Two-photon Rabi model with a Stark term: which of two sectors lies lower

A doublet (σz = ±1, σ₊ = σ₋† = |↑⟩⟨↓|) couples to an untruncated oscillator a. In units of a's quantum,
H = a†a + 0.5σz + 0.5σz a†a + 0.1(a² + a†²)(σ₊ + σ₋).
E₁ is the lowest energy among the states that H connects to |0,↓⟩ (no quanta), and E₂ the same for |0,↑⟩. Enclose E₂ − E₁.

Bounds are rounded outwards (lower ones down, upper ones up), and pivots are rounded down. Gaps come from the printed numbers.

First sector. a²σ₊ annihilates |0,↓⟩, and a†²σ₊ and a†²σ₋ alternately generate |0,↓⟩, |2,↑⟩, |4,↓⟩, |6,↑⟩, |8,↓⟩, …. In this chain d(n) = ⟨n|H|n⟩ and β(n) = ⟨n−1|H|n⟩², counting sites from 0.
|4j,↓⟩: d(2j) = 4j − 0.5 − 0.5(4j) = 2j − 0.5, β(2j) = 0.01(4j)(4j−1).
|4j+2,↑⟩: d(2j+1) = (4j+2) + 0.5 + 0.5(4j+2) = 6j + 3.5, β(2j+1) = 0.01(4j+2)(4j+1).
Thus d = −0.5, 3.5, 1.5, 9.5, 3.5, 15.5, 5.5, 21.5, … and β = 0, 0.02, 0.12, 0.3, 0.56, 0.9, 1.32, 1.82, ….

Second sector. a²σ₋ annihilates |0,↑⟩, and a†²σ₋ and a†²σ₊ alternately generate |0,↑⟩, |2,↓⟩, |4,↑⟩, |6,↓⟩, |8,↑⟩, ….
|4j,↑⟩: d(2j) = 4j + 0.5 + 0.5(4j) = 6j + 0.5, β(2j) = 0.01(4j)(4j−1).
|4j+2,↓⟩: d(2j+1) = (4j+2) − 0.5 − 0.5(4j+2) = 2j + 0.5, β(2j+1) = 0.01(4j+2)(4j+1).
Thus d = 0.5, 0.5, 6.5, 2.5, 12.5, 4.5, 18.5, 6.5, … and β = 0, 0.02, 0.12, 0.3, 0.56, 0.9, 1.32, 1.82, ….

In the first sector, ψ = (20, −1) has Σψ² = 401 and Σdψ² = −200 + 3.5 = −196.5, and the links subtract 2(20√0.02) ≥ 5.65, so ⟨H⟩ ≤ (−196.5 − 5.65)/401 ≤ −0.504. For any weight q > 0, a link can lower the energy by at most qψ(n)² + (β/q)ψ(n−1)², by a completed square. So H ≥ diag R, with R(n) = d(n) − q(n) − β(n+1)/q(n+1) and q(0) = 0. In the second sector, q(2j) = 1.25(4j) and q(2j+1) = 0.32(4j+2) give
R(2j) = 6j + 0.5 − 1.25(4j) − 0.03125(4j+1) = 0.875j + 0.46875,
R(2j+1) = 2j + 0.5 − 0.32(4j+2) − 0.008(4j+3) = 0.688j − 0.164.
Beyond site 3, R(n) ≥ R(5) = 1.212 ≥ x = 0.347, so there the pivots of H − x, eliminated inwards by p(n) = d(n) − x − β(n+1)/p(n+1), are at least q(n). From q(4) = 10, rounding down:
p(3): 2.153 − 0.56/10 → 2.097
p(2): 6.153 − 0.3/2.097 → 6.009
p(1): 0.153 − 0.12/6.009 → 0.133
p(0): 0.153 − 0.02/0.133 → 0.002
All are positive, so E₂ ≥ 0.347 > −0.504 ≥ E₁.

Conversely, for E₂, ψ = (19, −20, 1) has Σψ² = 762 and Σdψ² = 180.5 + 200 + 6.5 = 387, and the links subtract 2(380√0.02 + 20√0.12) ≥ 121.33, so ⟨H⟩ ≤ (387 − 121.33)/762 ≤ 0.349. For E₁, q(2j) = 0.4(4j) and q(2j+1) = 1.25(4j+2) give
R(2j) = 2j − 0.5 − 0.4(4j) − 0.008(4j+1) = 0.368j − 0.508,
R(2j+1) = 6j + 3.5 − 1.25(4j+2) − 0.025(4j+3) = 0.9j + 0.925.
Beyond site 3, R(n) ≥ R(4) = 0.228 ≥ x = −0.507, and from q(4) = 3.2:
p(3): 10.007 − 0.56/3.2 → 9.832
p(2): 2.007 − 0.3/9.832 → 1.976
p(1): 4.007 − 0.12/1.976 → 3.946
p(0): 0.007 − 0.02/3.946 → 0.001
Hence 0.851 ≤ E₂ − E₁ ≤ 0.349 + 0.507 = 0.856.

With more digits, and the two gaps' sum relative to the splitting of about 0.853:
last site kept | E₁ | E₂ | both gaps/splitting | decided | time
1 | [−0.505089, −0.504993] | [0.346, 0.359] | 0.015 | yes | 5 ms
2 | [−0.5050710, −0.5050694] | [0.34821, 0.34849] | 3.3e-4 | yes | 5 ms
3 | [−0.505070612, −0.505070590] | [0.3482408, 0.3482475] | 7.9e-6 | yes | 7 ms
So 0.8533113 ≤ E₂ − E₁ ≤ 0.8533182 from the last row, against 1 without the coupling. The last row's upper states have ⟨a†a⟩ ≈ 0.00273 and ⟨σz⟩ ≈ −0.997, against ⟨a†a⟩ ≈ 1.08 and ⟨σz⟩ ≈ −0.069 (uncertified).

With the couplings scaled by λ:
λ | E₂ − E₁
0.25 | [0.964, 0.965]
0.5 | [0.928, 0.929]
0.75 | [0.891, 0.892]
1 | [0.853, 0.854]
1.25 | [0.814, 0.815]
1.5 | [0.775, 0.776]
2 | [0.693, 0.694]